The Lipkin–Meshkov–Glick model with 20 fermions: bounds from sums of squares

20 fermions occupy two 20-fold levels a distance 5 apart, in the multiplet of largest quasi-spin. They have the pair-scattering term −(S₊² + S₋²)/2. On the 21 states of S = 10, with [S_x, S_y] = iS_z,
H = −S_x² + S_y² + 5 S_z.
Bound the lowest eigenvalue E.

Bounds are rounded outwards (lower ones down, upper ones up). Gaps and percentages come from the printed numbers, unless stated otherwise.

A coherent state along the unit vector n has ⟨S_x²⟩ = 95 n_x² + 5, so ⟨H⟩ = −95 n_x² + 95 n_y² + 50 n_z. At n = (√0.9324, 0, −0.26), E ≤ −101.57. At the unrounded minimum the curvatures of ⟨H⟩/S are 17.68 and 38.00, so harmonic fluctuations would lower its −101.579 by (√38.00 − √17.68)²/4, to −102.539 (uncertified). With m the projection on the unrounded best n, the states m = 9 and 8 lie 27.8 and 52.9 above m = 10, and |⟨10|H|8⟩| ≈ 7.37. Mixing m ≥ 8 gives E ≤ −102.588, m ≥ 6 gives E ≤ −102.649 and m ≥ 2 gives E ≤ −102.655.

Berezin–Lieb. H is an integral over coherent-state projectors, which resolve the identity, of a function found by S_x → 11 n_x and S_x² → 11·11.5 n_x² − 5.5. So E is at least that function's minimum on the sphere. The function is −126.5 n_x² + 126.5 n_y² + 55 n_z. Adding 126.5 (n² − 1) and completing squares, E ≥ −126.5 − 27.5²/126.5 ≥ −132.48.

Real squares. Adding 1 times the Casimir S_x² + S_y² + S_z² = 110 gives H + 110 = 2 S_y² + S_z² + 5 S_z. Completing each square, E ≥ −110 − 2.5² ≥ −116.25. Equality would need the sharp values S_y = 0 and S_z = −2.5, against ΔS_x ΔS_y ≥ |⟨S_z⟩|/2 = 1.25.

Complex squares are positive too, and bring in the commutators:
A = 0.0002 S_x − 0.02 iS_y, A†A = 0.00000004 S_x² + 0.0004 S_y² + 0.000004 S_z,
B = 1.0002 S_z + 2.49, B†B = 1.00040004 S_z² + 4.980996 S_z + 6.2001.
With 1.0002 times the Casimir,
H + 110.022 = 0.0002 S_x² + 2.0002 S_y² + 1.0002 S_z² + 5 S_z = A†A/0.0002 + B†B/1.0002 + r S_y² − 2.49²/1.0002,
where r = 2.0002 − 0.02²/0.0002 ≈ 0.00020 > 0. So E ≥ −110.022 − 2.49²/1.0002 ≥ −116.23.

Diagonalization gives E ≤ −102.65670, which is about 1.08 below the best coherent state's −101.579. Gaps are shares of that 1.08. The ground state's unrounded moments give ⟨A†A/0.0002⟩ ≈ 6.6, ⟨B†B/1.0002⟩ ≈ 7.0 and ⟨r S_y²⟩ ≈ 0.00066. The harmonic estimate is too high by 11%. The best sums of squares of polynomials of degree d in the spin give these bounds, beside the (uncertified) moments of their dual solutions. Each row has its own certificate, which isn't printed, so d = 1 can beat the rounded squares above.
d | operators | E ≥ | gap | ⟨S_x²⟩ | ⟨S_y²⟩ | ⟨S_z²⟩ | ⟨S_z⟩ | time
1 | 4 | −116.22004 | 1256% | 103.80 | 0.01 | 6.19 | −2.49 | 20 ms
2 | 9 | −102.83852 | 17% | 92.18 | 3.05 | 14.77 | −2.74 | 50 ms
3 | 16 | −102.66303 | 0.59% | 92.40 | 3.29 | 14.31 | −2.71 | 0.1 s
4 | 25 | −102.65725 | 0.051% | 92.42 | 3.30 | 14.28 | −2.71 | 0.4 s
exact | – | −102.65671 | – | 92.43 | 3.30 | 14.27 | −2.71 | –

For other spins, with the linear terms multiplied by S/10, the energy, that scale and each method's gap are below. The row S = 10 uses the figures above, and the others unrounded ones.
S | E ≤ | scale | Berezin–Lieb | real squares | d = 1 | d = 2
5/2 | −6.16 | 0.672 | 1218% | 444% | 440% | 4.2%
5 | −24.90 | 0.671 | 2314% | 991% | 987% | 23%
10 | −102.65 | 1.08 | 2761% | 1259% | 1256% | 17%
20 | −417.70 | 2.06 | 2819% | 1322% | 1320% | 8.0%
40 | −1685.31 | 4.05 | 2838% | 1350% | 1349% | 3.8%